Ground-state bootstrap of a loop of three Josephson junctions

Superconducting islands 1 and 2 and the ground, 0, are joined by the junctions 1–0 (area 0.75, two pairs at a time), 1–2 (two pairs at a time, flux phase π/2) and 2–0. A junction of the default area, 1, has capacitance C and Josephson energy 10, in units of e²/2C. A further capacitance C joins 1–2. H = 4nᵀc⁻¹n + V, where c is the capacitance matrix in units of C, nⱼ = −i ∂/∂φⱼ counts Cooper pairs, with no cut-off, and
  V = −10 cos φ₂ − 7.5 cos 2φ₁ + 10 sin(2φ₁ − 2φ₂).
Bound the ground energy E₀ on both sides.

Bounds are rounded outwards (lower ones down, upper ones up). Gaps and growth factors come from the printed numbers.

Here c = [2.75, −2; −2, 3], so the charging energy is (48n₁² + 64n₁n₂ + 44n₂²)/17. The ground state is invariant under φ₁ → φ₁ + π. For an angle θ, write i[H, θ] = 2κm with [θ, m] = i, and V′ = i[m, V]. The stationarity of m sin tθ is the recursion 2κt⟨m cos tθ m⟩ = ⟨V′ sin tθ⟩ − ½κt³⟨cos tθ⟩. For instance, at t = 1:
  θ = 2φ₁: κ = 192/17, m = (3n₁ + 2n₂)/6, V′ = (20 sin φ₂ + 45 sin 2φ₁ + 20 cos(2φ₁ − 2φ₂))/6
    ⟨m cos θ m⟩ = (765 − 1152⟨cos 2φ₁⟩ + 340⟨sin 2φ₂⟩ − 340⟨cos(2φ₁ + φ₂)⟩ + 340⟨cos(2φ₁ − φ₂)⟩ − 765⟨cos 4φ₁⟩ + 340⟨sin(4φ₁ − 2φ₂)⟩)/4608
  θ = 2φ₁ − 2φ₂: κ = 112/17, m = (4n₁ − 3n₂)/14, V′ = (−15 sin φ₂ + 30 sin 2φ₁ + 70 cos(2φ₁ − 2φ₂))/7
    ⟨m cos θ m⟩ = (510⟨cos 2φ₂⟩ + 255⟨cos(2φ₁ − φ₂)⟩ − 784⟨cos(2φ₁ − 2φ₂)⟩ − 255⟨cos(2φ₁ − 3φ₂)⟩ − 510⟨cos(4φ₁ − 2φ₂)⟩ + 1190⟨sin(4φ₁ − 4φ₂)⟩)/3136
  θ = φ₂: κ = 44/17, m = (8n₁ + 11n₂)/11, V′ = (110 sin φ₂ + 120 sin 2φ₁ − 60 cos(2φ₁ − 2φ₂))/11
    ⟨m cos θ m⟩ = (935 − 242⟨cos φ₂⟩ − 935⟨cos 2φ₂⟩ − 1020⟨cos(2φ₁ + φ₂)⟩ + 1020⟨cos(2φ₁ − φ₂)⟩ − 510⟨sin(2φ₁ − φ₂)⟩ + 510⟨sin(2φ₁ − 3φ₂)⟩)/968

For a real periodic F, H is the local energy ε = (H exp F)/exp F plus a positive form in the operators ∂ⱼ − ∂ⱼF. Take
  F = 0.7 cos φ₂ + 0.4 cos 2φ₁ − 0.6 sin(2φ₁ − 2φ₂)
  ∂₁F = −0.8 sin 2φ₁ − 1.2 cos(2φ₁ − 2φ₂)
  ∂₂F = −0.7 sin φ₂ + 1.2 cos(2φ₁ − 2φ₂)
  ε = (−2315 − 6960 cos φ₂ − 2535 cos 2φ₁ + 539 cos 2φ₂ − 768 sin 2φ₂ + 896 cos(2φ₁ + φ₂) − 896 cos(2φ₁ − φ₂) + 504 sin(2φ₁ − φ₂) + 768 cos 4φ₁ + 5140 sin(2φ₁ − 2φ₂) − 504 sin(2φ₁ − 3φ₂) − 768 sin(4φ₁ − 2φ₂) − 1008 cos(4φ₁ − 4φ₂))/850
A sum of squares proves ε ≥ −16.5, so E₀ ≥ −16.5. With more harmonics,
  F = 1.06 cos φ₂ + 0.44 cos 2φ₁ − 0.04 cos(2φ₁ + φ₂) − 0.04 cos(2φ₁ − φ₂) − 0.89 sin(2φ₁ − 2φ₂) + 0.06 cos(4φ₁ − 4φ₂)
  ε = (−111058 − 145752 cos φ₂ + 3916 sin φ₂ − 49111 cos 2φ₁ + 30603 cos 2φ₂ − 31328 sin 2φ₂ + 19112 cos(2φ₁ + φ₂) − 42712 cos(2φ₁ − φ₂) + 28302 sin(2φ₁ − φ₂) + 1780 sin 3φ₂ + 23528 cos 4φ₁ − 5724 cos(2φ₁ + 2φ₂) + 1060 cos(2φ₁ − 2φ₂) + 72948 sin(2φ₁ − 2φ₂) − 5632 cos(4φ₁ + φ₂) − 2816 cos(4φ₁ − φ₂) + 1780 sin(4φ₁ − φ₂) + 528 cos(2φ₁ − 3φ₂) − 28302 sin(2φ₁ − 3φ₂) + 364 cos(4φ₁ + 2φ₂) + 108 cos(4φ₁ − 2φ₂) − 31328 sin(4φ₁ − 2φ₂) − 4224 cos(2φ₁ − 4φ₂) − 3816 cos(4φ₁ − 3φ₂) + 3916 sin(4φ₁ − 3φ₂) + 240 cos(2φ₁ − 5φ₂) − 21847 cos(4φ₁ − 4φ₂) − 240 cos(6φ₁ − 3φ₂) + 3816 cos(4φ₁ − 5φ₂) + 4224 cos(6φ₁ − 4φ₂) − 528 cos(6φ₁ − 5φ₂) − 14952 sin(6φ₁ − 6φ₂) + 1008 cos(8φ₁ − 8φ₂))/21250
Now ε ≥ −15.7, so E₀ ≥ −15.7.

At level L, an operator O combines products of up to L of V's exponentials, and of up to L − 1 with one nⱼ. Every state has ⟨O†O⟩ ≥ 0, and the ground state is stationary and has ⟨O†[H, O]⟩ ≥ 0 too. The least and greatest ⟨H⟩ that they allow bound E₀, by exactly checked semidefinite duals. The gap is from the lower bound to the best trial energy, relative to the zero-point energy, E₀ − min V ≈ 11.7.

L | operators | lower, from ⟨O†O⟩ alone | lower | upper | gap | seconds
1 | 9 | −14.92 | −14.70 | none | 0.066 | 0.09
2 | 35 | −13.975 | −13.936 | −8.06 | 0.0011 | 2

Trial states give E₀ ≤ −10.65 (a product state) and E₀ ≤ −13.923 (all |nⱼ| ≤ 15). With constraints left out at level 2:

restriction | lower | distance from the best trial energy grows by
only multiples of one term's angle | −13.957 | ×2.6
⟨O†[H, O]⟩ ≥ 0 only at level 1, stationarity kept | −13.970 | ×3.6
no product of two exponentials | −14.03 | ×8.2
no new operator uses 2φ₁ | −13.963 | ×3.1
no new operator uses φ₂ | −13.984 | ×4.7

The constraints bound other means too. The last two columns are uncertified.

mean of | certified at level 2, with ⟨H⟩ ≤ the trial energy | an optimum of ⟨O†O⟩ ≥ 0 at level 1 | product state
cos 2φ₁ | [0.5464, 0.5541] | 0.57 | 0.60
sin(2φ₁ − 2φ₂) | [−0.7094, −0.6996] | −0.70 | −0.36
cos φ₂ | [0.7888, 0.7924] | 0.79 | 0.82
n₁² | [1.857, 1.939] | 1.50 | 1.05
n₁n₂ | [−1.323, −1.263] | −1.02 | 0 within 10⁻⁴
cos(2φ₁ − 2φ₂) | [0.1798, 0.1838] | 0.17 | 0.17
n₂² | [1.779, 1.832] | 1.49 | 1.02

The harmonic approximation min V + ½Σω, with min V ≈ −25.583 and ω ≈ 10.88, 14.68, gives −12.803, which is provably too high.